An off-centre donor in a parabolic well and a parallel magnetic field

The confinement has ω_x = 0.5, and B = 0.5 lies along z. In effective atomic units and without spin, H = ½(p + A)² + 0.125(x − 0.5)² − 1/r, with A = (0, ½x, 0). Enclose E, the lowest level with even parity under z → −z, in the 3D continuum.

Bounds, including intermediate ones, are rounded outwards (lower ones down, upper ones up). Gaps and percentages come from the printed numbers.

Expanded, H = H₀ − 1/r with H₀ = ½p² + 0.25x² − 0.125x + ½x p_y + 0.03125. Its normal modes have Ω⁴ − 0.5Ω² = 0, or Ω = 0 and 0.7071, and motion along z is free. So its spectrum in the sector starts at E₀ ≈ 0.3536.

By the diamagnetic inequality, 0.47(p + A)² − 1/r ≥ −0.5/0.94. The rest of H is at least 0.0630, so E ≥ −0.4690. Giving 0.22p² to the attraction puts its level n = 1 at −0.5/0.44. Then H₀ − 0.22p² has Ω⁴ − 0.28Ω² = 0, or Ω = 0 and 0.52915; and a classical minimum of −11/96, so it's at least 0.1499. Together, E ≥ −0.9865. From above, the trial function e^(−λr) with nℓ, m = 1s, 0 has ⟨H⟩ = 0.5λ² − λ + 0.03125 + 0.25/λ², and λ = 1.3 gives E ≤ −0.2758.

To prove E ≥ ε, show that H − ε has no negative eigenvalue. For a share t of the kinetic energy, write H − ε = [t(p² + λ²)/2 − 1/r] + W. The bracket is diagonal in the Sturmians, which are Coulomb functions with the common exponent λ and ⟨1/r⟩ = 1. Its entries are tλn − 1, with n = radial nodes + ℓ + 1, so only the first few are negative. If W ≥ 0, then W ≥ WP(PWP)⁻¹PW for any projector P (Aronszajn), and with P on a few Sturmians that leaves a finite matrix. For one function φ, with w = ⟨s, Wφ⟩ on each Sturmian s, the determinant changes sign, so that one negative eigenvalue is lifted, if ⟨φ, Wφ⟩ + Σw²/(tλn − 1) < 0. Sturmians left out of a table have w = 0.

Take t = 0.45, λ = 1.5 and ε = −0.437. Then H₀ − 0.225p² has Ω⁴ − 0.275Ω² = 0, or Ω = 0 and 0.5244; and a classical minimum of −9/64, so it's at least 0.12157. That is at least ε + tλ²/2 = 0.06925, so W ≥ 0. For the single Sturmian φ with nℓ, m = 1s, 0,
  Wφ = [0.825/r − 0.65675 + 0.25x² − 0.125x + ½x p_y]φ.
The table has each operator's element between s and φ at λ = 1. By scaling, w is their sum with the weights −0.65675/1.5 ≈ −0.437833, 0.25/1.5³ ≈ 0.0740741, −0.125/1.5² ≈ −0.0555556 and 0.5/1.5 ≈ 0.333333, plus 0.825 for s = φ.
s (nℓ, m) | overlap | x² | x | x p_y | w | tλn − 1 | w²/(tλn − 1)
1s, 0 | 1 | 1 | 0 | 0 | 0.46124 | −0.325 | −0.65459
2s, 0 | −√2/2 | −3√2/2 | 0 | 0 | 0.15246 | 0.35 | 0.066412
2p, 1 | 0 | 0 | −1 | 0 | 0.055556 | 0.35 | 0.0088185
2p, −1 | 0 | 0 | 1 | 0 | −0.055556 | 0.35 | 0.0088185
3s, 0 | 0 | √3 | 0 | 0 | 0.12830 | 1.025 | 0.016059
3p, 1 | 0 | 0 | 1/2 | 0 | −0.027778 | 1.025 | 7.53e-4
3p, −1 | 0 | 0 | −1/2 | 0 | 0.027778 | 1.025 | 7.53e-4
3d, 2 | 0 | 3/2 | 0 | 1/2 | 0.27778 | 1.025 | 0.075280
3d, 0 | 0 | −√6/2 | 0 | 0 | −0.090722 | 1.025 | 0.0080297
3d, −2 | 0 | 3/2 | 0 | −1/2 | −0.055555 | 1.025 | 0.00301
4s, 0 | 0 | −1/2 | 0 | 0 | −0.037037 | 1.7 | 8.07e-4
4d, 2 | 0 | −√6/4 | 0 | 0 | −0.045361 | 1.7 | 0.00121
4d, 0 | 0 | 1/2 | 0 | 0 | 0.037037 | 1.7 | 8.07e-4
4d, −2 | 0 | −√6/4 | 0 | 0 | −0.045361 | 1.7 | 0.00121
The last column and ⟨φ, Wφ⟩ = 0.46124 add up to −0.0014 < 0. That lifts the bracket's only negative entry, so E ≥ −0.437.

A mixture φ = Σ c·s does better, at t = 0.32, λ = 2 and ε = −0.402. Then H₀ − 0.16p² has Ω⁴ − 0.34Ω² = 0, or Ω = 0 and 0.583095; and a classical minimum of −1/36, so it's at least 0.26376. That covers ε + tλ²/2 = 0.238. With ⟨X⟩ for ⟨s, Xφ⟩ at λ = 2,
  w = ⟨s, Wφ⟩ = 1.36·n·c − 1.56675⟨1⟩ + 0.25⟨x²⟩ − 0.125⟨x⟩ + 0.5⟨x p_y⟩.
s (nℓ, m) | c | ⟨1⟩ | ⟨x²⟩ | ⟨x⟩ | ⟨x p_y⟩ | w | tλn − 1 | w²/(tλn − 1)
1s, 0 | 4 | 2.3536 | 0.76517 | 0 | 0 | 1.9438 | −0.36 | −10.495
2s, 0 | −1 | −2.41421 | −1.93566 | 0 | 0 | 0.57855 | 0.28 | 1.1954
2p, 1 | 0 | 0 | 0 | −1.5303 | 0 | 0.19129 | 0.28 | 0.13069
2p, −1 | 0 | 0 | 0 | 1.5303 | 0 | −0.19129 | 0.28 | 0.13069
3s, 0 | 0 | 0.612372 | 2.09077 | 0 | 0 | −0.43674 | 0.92 | 0.20733
3p, 1 | 0 | 0 | 0 | 1.2071 | 0 | −0.15089 | 0.92 | 0.0247
3p, −1 | 0 | 0 | 0 | −1.2071 | 0 | 0.15089 | 0.92 | 0.0247
3d, 2 | 0 | 0 | 1.4129 | 0 | 1.3536 | 1.0300 | 0.92 | 1.1532
3d, 0 | 0 | 0 | −1.1536 | 0 | 0 | −0.28840 | 0.92 | 0.090407
3d, −2 | 0 | 0 | 1.41291 | 0 | −1.35355 | −0.32355 | 0.92 | 0.11379
4s, 0 | 0 | 0 | −1.0455 | 0 | 0 | −0.26138 | 1.56 | 0.0438
4p, 1 | 0 | 0 | 0 | −0.27951 | 0 | 0.034939 | 1.56 | 7.83e-4
4p, −1 | 0 | 0 | 0 | 0.27951 | 0 | −0.034939 | 1.56 | 7.83e-4
4d, 2 | 0 | 0 | −0.95571 | 0 | −0.43301 | −0.45543 | 1.56 | 0.13296
4d, 0 | 0 | 0 | 0.78033 | 0 | 0 | 0.19508 | 1.56 | 0.0244
4d, −2 | 0 | 0 | −0.955705 | 0 | 0.433013 | −0.022420 | 1.56 | 3.22e-4
5s, 0 | 0 | 0 | 0.19764 | 0 | 0 | 0.049410 | 2.2 | 0.00111
5d, 2 | 0 | 0 | 0.20252 | 0 | 0 | 0.050630 | 2.2 | 0.00117
5d, 0 | 0 | 0 | −0.16536 | 0 | 0 | −0.041340 | 2.2 | 7.77e-4
5d, −2 | 0 | 0 | 0.20252 | 0 | 0 | 0.050630 | 2.2 | 0.00117
Here Σ cw = 7.197 and the last column sums to −7.217. Their total is negative, so E ≥ −0.402.

Now P takes all Sturmians with n ≤ N. The upper bound is Rayleigh–Ritz's in the same shells, with its own λ, and both are checked in interval arithmetic.
N | functions | λ | t | lower | upper | gap/binding | seconds, given λ
1 | 1 | 1.6 | 0.44 | −0.429 | −0.275 | 0.22 | 0.01
2 | 4 | 1.9 | 0.35 | −0.392 | −0.297 | 0.13 | 0.01
3 | 10 | 1.9 | 0.34 | −0.364 | −0.3411 | 0.033 | 0.02
5 | 35 | 1.9 | 0.33 | −0.3523 | −0.3488 | 0.0050 | 0.02
7 | 84 | 1.9 | 0.33 | −0.35063 | −0.35010 | 7.5e-4 | 0.04
10 | 220 | 1.9 | 0.33 | −0.350308 | −0.350253 | 7.8e-5 | 0.2
14 | 560 | 2.5 | 0.2 | −0.3502698 | −0.3502675 | 3.3e-6 | 1
With E₀ ≈ 0.35355339, the binding energy obeys 0.7038208 ≤ E₀ − E ≤ 0.7038232, and relative gaps use its lower end. The earlier lower bounds fall short of the best upper one by 17% (diamagnetic inequality), 90% (shared kinetic energy), 12% (one-function projection) and 7.4% (mixture).

Perturbation theory from −1/2 adds 9/32 at first order, and −43/192 (ℓ = 0), −9/256 (ℓ = 1) and −13/48 (ℓ = 2) at second order. Its total, −0.749, is below the best lower bound by 57% of the binding energy.

Keeping only the lowest angular momenta, at N = 10 and the same λ, with t searched afresh:
max ℓ | its weight in ψ at N = 14 (uncertified) | lower | upper
0 | 0.9556 | −0.393 | −0.292
1 | 0.0131 | −0.386 | −0.301
2 | 0.0290 | −0.3556 | −0.3450
3 | 5.3e-4 | −0.3549 | −0.3459
4 | 0.0016 | −0.35120 | −0.34964

The best Ritz function's moments (uncertified), with the first trial's in brackets, are ⟨1/r⟩ ≈ 1.14 (1.30), ⟨x²⟩ ≈ 0.556 (0.592), ⟨y²⟩ ≈ 0.734 (0.592), ⟨z²⟩ ≈ 0.813 (0.592), ⟨x⟩ ≈ 0.157 (0) and ⟨L_z⟩ ≈ 0.0286 (0).

Other levels, bounded the same way:
sector | level | lower | upper | level − E ≥ | ≤
odd in z | 1 | 0.1472 | 0.1532 | 0.4974 | 0.5035

The sector's lowest level of H + gx is concave in g, and its slope is the mean ⟨x⟩. So the chords between lower bounds at ±g and E ≤ −0.3502675 enclose that mean.
g | lower at g | lower at −g | mean ≥ | ≤
0.04 | −0.3450138 | −0.3576418 | 0.131 | 0.185
0.004 | −0.3496506 | −0.3509102 | 0.1542 | 0.1607
0.0004 | −0.3502070 | −0.3503329 | 0.151 | 0.164